Density-matrix conditions for a seven-site cluster with 12 bonds in the Hubbard model

The seven sites have one orbital each, and the 12 bonds are 1–2–…–7, 1–7, 2–5, 2–7, 3–5, 3–6 and 4–7. The Hamiltonian is H = −t Σ hᵢⱼ + U Σ nᵢ↑nᵢ↓, where hᵢⱼ = Σσ (c†ᵢσ cⱼσ + h.c.) hops along a bond. Here t = −1 and U = 4, so energies are in units of |t|.

We bound E₀, the lowest energy of this finite lattice model with six electrons and any spin, by minimizing ⟨H⟩ under conditions that every two-electron density matrix obeys. The dual solutions are verified in interval arithmetic.

Bounds are rounded outwards (lower ones down, upper ones up). Gaps, gains and their percentages come from the printed numbers.

The one-electron levels are −2.719, −1.201, −1, 0, 0.141, 1.222 and 3.557, so six free electrons close a shell below a gap of 1.000. The best determinant found, which breaks spin symmetry with |n↑ − n↓| up to 0.74, gives E₀ ≤ −5.232 and a Lanczos vector of spin 0 over 1225 determinants gives E₀ ≤ −5.946, a correlation energy of 0.714.

Averaged over spin rotations and the four permutations of the sites that preserve H, the one- and two-electron density matrices have 287 distinct entries, which fix ⟨H⟩ and are tied by ⟨Σnᵢ⟩ = 6 and ⟨c†c(Σnᵢ − 6)⟩ = 0. Condition D asks for ⟨A†A⟩ ≥ 0 for every combination A of products cc, which gives blocks of 28 singlet and 21 triplet pairs. Alone, it lets all 15 electron pairs take the ground state of two electrons with the one-body terms divided by 5. That energy is at least −0.9309 for a singlet and −0.7841 for a triplet, so E₀ ≥ 15×(−0.9309) = −13.9635. This puts 5.26 electrons in one orbital.

Q does the same for c†c†, and G for c†c less a constant, with 49 charge and 49 spin operators. T1 and T2 ask for ⟨A†A + AA†⟩ ≥ 0 with A made of ccc or of c†cc, in which three-electron terms cancel; T2 has 343 spin-½ and 147 spin-3/2 operators. Symmetry splits the blocks further.

conditions | largest block | seconds | E₀ ≥ | gap/correlation energy
DQ | 17 | 0.08 | −7.228 | 180%
DG | 27 | 0.1 | −6.495 | 77%
DQG | 27 | 0.2 | −6.404 | 64%
DQG + T1 | 50 | 0.4 | −6.230 | 40%
DQG + T2 terms within a bond | 44 | 0.2 | −6.400 | 64%
DQG + T2 terms on any two sites | 71 | 0.3 | −6.357 | 58%
DQG + T1 + T2 | 155 | 2.0 | −6.095 | 21%

The optima found violate the missing conditions by these lowest eigenvalues, for A with a unit vector of coefficients over distinct products of spin orbitals.

optimum | Q (singlet, triplet) | G (charge, spin) | T1 (spin ½, 3/2) | T2 (spin ½, 3/2)
D | −1.7, −1.7 | −1.7, −11 | −1.8, −1.8 | −11, −11
DQ | imposed | −0.26, −0.28 | −0.12, −0.079 | −0.38, −0.33
DG | −0.16, ≥ 0 | imposed | −0.18, −0.036 | −0.22, −0.048
DQG | imposed | imposed | −0.039, −0.021 | −0.062, −0.046
DQG + T1 | imposed | imposed | imposed | −0.026, −0.034

A most violated T2 operator at the DQG optimum has 0.3%, 73.7% and 26.0% of its weight on one, two and three sites. Of the 0.309 that T1 and T2 gain together, T1 alone brings 56% and T2 within bonds 1%. Taking one block out of DQG lowers its unrounded bound by 0.411 for D's singlets, 0.265 for G's spin block, 0.091 for Q's singlets, 0.064 for G's charge block and 0.031 for D's triplets, and by under 0.001 for Q's triplets. Some of the uncertified optimal moments compare with the symmetry-averaged trial state's as follows.

moment | DQ | DQG | all five | trial state
⟨n₁⟩ | 0.919 | 0.912 | 0.906 | 0.892
⟨n₂⟩ | 0.882 | 0.882 | 0.878 | 0.865
⟨n₃⟩ | 0.882 | 0.849 | 0.829 | 0.810
⟨n₄⟩ | 0.810 | 0.844 | 0.869 | 0.910
⟨n₇⟩ | 0.814 | 0.819 | 0.820 | 0.803
⟨n₁↑n₁↓⟩ | 0.048 | 0.073 | 0.087 | 0.095
⟨n₂↑n₂↓⟩ | 0.039 | 0.060 | 0.079 | 0.091
⟨n₃↑n₃↓⟩ | 0.028 | 0.033 | 0.037 | 0.039
⟨n₄↑n₄↓⟩ | 0.011 | 0.030 | 0.045 | 0.061
⟨n₇↑n₇↓⟩ | 0.024 | 0.051 | 0.065 | 0.072
⟨h₁₂⟩ | −1.235 | −1.056 | −1.095 | −1.155
⟨h₁₇⟩ | −0.986 | −0.926 | −0.948 | −0.981
⟨h₂₃⟩ | −0.738 | −0.700 | −0.734 | −0.788
⟨h₂₇⟩ | 0.098 | −0.101 | −0.059 | 0.015
⟨h₃₄⟩ | −0.478 | −0.501 | −0.495 | −0.486
⟨S₁·S₂⟩ | −0.583 | −0.290 | −0.280 | −0.280
⟨S₁·S₇⟩ | −0.353 | −0.197 | −0.187 | −0.174
⟨S₂·S₃⟩ | −0.236 | −0.151 | −0.156 | −0.152
⟨S₂·S₇⟩ | 0.020 | 0.018 | 0.023 | 0.019
natural occupation 2 | 1.841 | 1.690 | 1.724 | 1.772
natural occupation 3 | 1.194 | 1.095 | 1.049 | 1.000
natural occupation 4 | 0.727 | 0.817 | 0.899 | 1.000
natural occupation 5 | 0.159 | 0.313 | 0.264 | 0.174

As U varies, the first three rungs give these lower bounds.

U | best determinant | trial spin | E₀ ≤ | DQ | DG | DQG | last gap/correlation energy
−4 | −16.453 | 0 | −17.271 | −61.449 | −17.508 | −17.458 | 23%
1 | −8.3588 | 0 | −8.4396 | −8.623 | −8.4577 | −8.4485 | 11%
2 | −6.898 | 0 | −7.232 | −7.840 | −7.415 | −7.349 | 35%
4 | −5.232 | 0 | −5.946 | −7.228 | −6.495 | −6.404 | 64%
8 | −3.956 | 1 | −4.722 | −6.773 | −5.789 | −5.686 | 126%
16 | −3.620 | 1 | −3.943 | −6.477 | −5.378 | −5.263 | 409%